Order of two Bloch levels at X in a face-centred cubic lattice with space group F23

A particle in the infinite continuum has H = −∇² + V, with

V = 3 C₁ + C₂ − 0.3 C₃
C₁ = cos x cos y cos z
C₂ = sin 2x sin 2y sin 2z
C₃ = cos(4x + 2y) + cos(4x − 2y) + cyclic

Lengths are in units of a/2π and energies of (2πħ/a)²/2m, for a cube of side a. Reciprocal vectors G = (h, j, l) have integer entries that are all even or all odd, and |G|² = h² + j² + l².

At Bloch vector k = (1, 0, 0), sector A is even under (x, y, z) → (−x, −y, z) and (x, −y, −z). Sector B is odd under (−x, −y, z) and (−x, y, −z). Bound their lowest levels, E_A and E_B, and Δ = E_B − E_A. “+ cyclic” adds the two images, under x → y → z → x, of all the terms before it in its sum.

Bounds and percentage ranges are rounded outwards (lower limits down, upper ones up), and each term in a sum's upper bound is rounded up. Percentages, and bounds on Δ for this V, come from the printed numbers.

Term by term V ≥ −(3×1 + 1×1 + 0.3×6) = −5.8, and subdividing the cell proves V ≥ v = −4.81.

Sector A has symmetrized waves of kinetic energy 1, 2, 5, …, of which ten are needed.

function | kinetic energy t | mean square
f₁ = cos x | 1 | 1/2
f₂ = cos y cos z | 2 | 1/4
f₃ = cos 2x cos y cos z | 6 | 1/8
f₄ = sin x sin 2y sin 2z | 9 | 1/8
f₅ = cos 3x cos 2y | 13 | 1/4
f₆ = sin 3x sin 2y sin 2z | 17 | 1/8
f₇ = cos x cos 4z | 17 | 1/4
f₈ = cos x cos 4y cos 2z | 21 | 1/8
f₉ = cos 3x cos 4z | 25 | 1/4
f₁₀ = cos 5x cos 2y | 29 | 1/4

C₁f₁ = (1/2) f₂ + (1/2) f₃
C₂f₁ = (1/2) f₄ + (1/2) f₆
C₃f₁ = f₅ + f₇ + 2 f₈ + f₉ + f₁₀
Vf₁ = 1.5 f₂ + 1.5 f₃ + 0.5 f₄ − 0.3 f₅ + 0.5 f₆ − 0.3 f₇ − 0.6 f₈ − 0.3 f₉ − 0.3 f₁₀

So f₁ has energy θ = 1, and squared couplings (after normalization) w₂ = 1.5²/2 = 1.125, w₃ = 1.5²/4 = 0.5625, w₄ = 0.5²/4 = 0.0625, w₅ = 0.3²/2 = 0.045, w₆ = 0.5²/4 = 0.0625, w₇ = 0.3²/2 = 0.045, w₈ = 0.6²/4 = 0.09, w₉ = 0.3²/2 = 0.045 and w₁₀ = 0.3²/2 = 0.045. Orthogonal to f₁, H ≥ t + v ≥ 2 − 4.81 = −2.81. By the Schur complement, any E below −2.81 with Σ w/(t + v − E) ≤ θ − E is a lower bound. At E = −3.1 the sum is 1.125/0.29 + 0.5625/4.29 + 0.0625/7.29 + 0.045/11.29 + 0.1075/15.29 + 0.09/19.29 + 0.045/23.29 + 0.045/27.29 ≤ 3.880 + 0.132 + 0.009 + 0.004 + 0.008 + 0.005 + 0.002 + 0.002 = 4.042, and θ − E = 4.1, so E_A ≥ −3.1. Temple's inequality gives nothing from f₁, since −2.81, the bound on the sector's second level, doesn't exceed θ. V averages 0 in f₂, so f₁ + u f₂ has energy (1 + 1.5 u + u²)/(1 + 0.5 u²), and u = −0.9 gives E_A ≤ 0.33.

Sector B starts at t = 1, 2, 5, …, of which nine are needed.

function | t | mean square
g₁ = sin x | 1 | 1/2
g₂ = sin 2x cos y cos z | 6 | 1/8
g₃ = cos x sin 2y sin 2z | 9 | 1/8
g₄ = sin 3x cos 2y | 13 | 1/4
g₅ = cos 3x sin 2y sin 2z | 17 | 1/8
g₆ = sin x cos 4z | 17 | 1/4
g₇ = sin x cos 4y cos 2z | 21 | 1/8
g₈ = sin 3x cos 4z | 25 | 1/4
g₉ = sin 5x cos 2y | 29 | 1/4

C₁g₁ = (1/2) g₂
C₂g₁ = (1/2) g₃ − (1/2) g₅
C₃g₁ = −g₄ − g₆ + 2 g₇ + g₈ + g₉
Vg₁ = 1.5 g₂ + 0.5 g₃ + 0.3 g₄ − 0.5 g₅ + 0.3 g₆ − 0.6 g₇ − 0.3 g₈ − 0.3 g₉

Here θ = 1, and w₂ = 1.5²/4 = 0.5625, w₃ = 0.5²/4 = 0.0625, w₄ = 0.3²/2 = 0.045, w₅ = 0.5²/4 = 0.0625, w₆ = 0.3²/2 = 0.045, w₇ = 0.6²/4 = 0.09, w₈ = 0.3²/2 = 0.045 and w₉ = 0.3²/2 = 0.045. E must stay below 2 − 4.81 = −2.81. At E = −2.82 the sum is 0.5625/4.01 + 0.0625/7.01 + 0.045/11.01 + 0.1075/15.01 + 0.09/19.01 + 0.045/23.01 + 0.045/27.01 ≤ 0.141 + 0.009 + 0.005 + 0.008 + 0.005 + 0.002 + 0.002 = 0.172, and θ − E = 3.82, so E_B ≥ −2.82. Temple fails, as −2.81 ≤ θ. V averages 0.15 in g₂, so g₁ + u g₂ has energy (1 + 0.75 u + 1.5375 u²)/(1 + 0.25 u²), and u = −0.29 gives E_B ≤ 0.90.

So far −3.15 ≤ Δ ≤ 4, which leaves the order open. Now let P project on a sector's n functions of least kinetic energy, listed above or not. Ritz's upper bound ignores the rest. Schur's lower bound keeps the couplings to them, but lowers V to −4.81 among them. Aronszajn's lowers W = V + 4.81 ≥ 0 to WP(PWP)⁻¹PW, and also bounds the second level, which Temple's inequality needs.

sector | n | Ritz (upper) | Schur | Aronszajn | Temple | (upper − best lower)/splitting | time
A | 1 | 1.00 | −3.10 | −2.87 | no bound | 514% | 2 ms
A | 4 | 0.26 | −0.21 | −0.14 | −0.88 | 53% | 3 ms
A | 9 | 0.141 | 0.096 | 0.098 | −0.084 | 5.7% | 3 ms
A | 21 | 0.120 | 0.106 | 0.106 | 0.008 | 1.9% | 5 ms
A | 49 | 0.10886 | 0.10830 | 0.10831 | 0.10097 | 0.073% | 11 ms
A | 113 | 0.1083737 | 0.1083702 | 0.1083702 | 0.1082790 | 0.00046% | 33 ms
B | 1 | 1.00 | −2.82 | −2.82 | no bound | 507% | 3 ms
B | 4 | 1.00 | 0.25 | 0.35 | −4.04 | 86% | 3 ms
B | 9 | 0.880 | 0.854 | 0.855 | 0.571 | 3.3% | 3 ms
B | 21 | 0.870 | 0.859 | 0.859 | 0.699 | 1.5% | 5 ms
B | 49 | 0.86202 | 0.86189 | 0.86189 | 0.85807 | 0.017% | 13 ms
B | 113 | 0.8619115 | 0.8619091 | 0.8619091 | 0.8617815 | 0.00032% | 39 ms

Hence 0.7535354 ≤ Δ ≤ 0.7535413, and A is lower. Among all the levels at this k (uncertified), E_A is band 1 and E_B is band 2.

First-order perturbation theory gives Δ = 0, missing the splitting. Second order gives 1 − 1.125/1 − 0.5625/5 − 0.0625/8 − 0.045/12 − 0.1075/16 − 0.09/20 − 0.045/24 − 0.045/28 ≈ −0.263763 for A, which is provably too low, by about 49% of |Δ|. For B it gives 1 − 0.5625/5 − 0.0625/8 − 0.045/12 − 0.1075/16 − 0.09/20 − 0.045/24 − 0.045/28 ≈ 0.861237, which is provably too low, by 0.089% to 0.090% of |Δ|.

By Hellmann–Feynman, ⟨C⟩ is a level's slope in that term's amplitude. Every term has mean 0 in f₁ and g₁. The means in the converged states are uncertified, and the last column is proved.

term | mean in state A | in state B | Δ without the term
C₁ | −0.46 | −0.08 | [−0.000008, −0.000007]
C₂ | −0.02 | −0.03 | [0.756, 0.757]
C₃ | 0.16 | 0.07 | [0.731, 0.732]

Removing C₁ reverses the order.